The magnetization curve of the spin-(½, 5/2) Heisenberg two-leg ladder

Each cell n ∈ ℤ has spins aₙ and bₙ of lengths ½ and 5/2 (ħ = 1), and

H = H₀ − h Sᶻ_total, with H₀ = Σₙ [aₙ·aₙ₊₁ + bₙ·bₙ₊₁ + aₙ·bₙ].

Bound M, the ground state's Sᶻ per cell, for h ≥ 0.

Bounds on energies, M and h are rounded outwards (lower ones down, upper ones up). Widths come from the printed bounds.

Let e(h) be the ground-state energy per cell. At h = 7, the translates of

K = a₁·a₂ + b₁·b₂ + 0.5 a₁·b₁ + 0.5 a₂·b₂ − 3.5 aᶻ₁ − 3.5 aᶻ₂ − 3.5 bᶻ₁ − 3.5 bᶻ₂

add up to H. The lowest sectors of K begin at −14.921 for total Sᶻ = 2 (16 states), −15.906 for 3 (12), −15.9791 for 4 (8) and −15.101 for 5 (4). So e(7) ≥ −15.980.

Below, L ≤ e comes in the same way from clusters of up to six spins, with the best added operator that cancels between translates. These are separate certificates, which are not printed, and L(7) = −15.629 improves on the bound from K. A matrix-product state with ⟨H₀⟩ ≤ ε and magnetization m (both rounded safely) gives e ≤ U = ε − hm, rounded up. Reversing all spins shows that M ≥ 0 for h > 0. A ground state at h is a trial state at h′, so (h′ − h)M ≤ U(h) − L(h′), and the best h′ on each side gives the last column. A cluster certificate proves M = 3 for h > 10.702.

h | ε | m | U | L | proved M
0 | −8.8484 | 0 | −8.8484 | −9.162 | within ±0.36
1 | −8.7269 | 0.2292 | −8.9561 | −9.224 | 0 to 0.61
2 | −8.3162 | 0.502 | −9.3202 | −9.562 | 0.09 to 0.89
3 | −7.6041 | 0.7866 | −9.9639 | −10.21 | 0.40 to 1.19
4 | −6.5978 | 1.0741 | −10.8942 | −11.15 | 0.68 to 1.49
5 | −5.3141 | 1.3595 | −12.1116 | −12.384 | 0.96 to 1.76
6 | −3.7718 | 1.6399 | −13.6112 | −13.883 | 1.23 to 2.02
7 | −1.982 | 1.9154 | −15.3898 | −15.629 | 1.50 to 2.25
8 | 0.0566 | 2.1872 | −17.441 | −17.633 | 1.81 to 2.51
9 | 2.3619 | 2.4584 | −19.7637 | −19.943 | 2.13 to 2.73
10 | 4.9924 | 2.7352 | −22.3596 | −22.484 | 2.41 to 2.90
11 | 7.75 | 3 | −25.25 | −25.25 | 3

The trial magnetization rises at every step of this grid until it saturates.

At h = 5, the rows 4 and 7 give (−11.15 + 12.1116)/1 ≤ M ≤ (−12.1116 + 15.629)/2. That interval depends on the cluster (a run of sites in the order a₁, b₁, a₂, …) as follows.

best of up to three clusters of each length, by the sum of both L | L(4) | L(7) | M(5) | width, as a part of saturation | time
a₁…b₂ | −11.922 | −15.98 | 0.18 to 1.94 | 59% | 0.1 s
b₁…b₃ | −11.17 | −15.644 | 0.94 to 1.77 | 28% | 3 s
first table (up to 6 spins) | −11.15 | −15.629 | 0.96 to 1.76 | 27% | 10 s

The rounded table can't prove an exactly flat plateau, but it limits how wide one can be. A state of magnetization M has ⟨H₀⟩ ≥ L + hM for every row of the first table. To be a ground state it must lie at or below every trial energy, which is possible only between the fields listed here for chosen values of M.

M | ⟨H₀⟩ ≥ | lowest h | highest h
0 | −9.162 | 0 | (−8.3162 + 9.162)/0.502 ≤ 1.69
1 | −7.15 | (−7.15 + 8.3162)/(1 − 0.502) ≥ 2.34 | (−5.3141 + 7.15)/(1.3595 − 1) ≤ 5.11
2 | −1.629 | (−1.629 + 3.7718)/(2 − 1.6399) ≥ 5.95 | (2.3619 + 1.629)/(2.4584 − 2) ≤ 8.71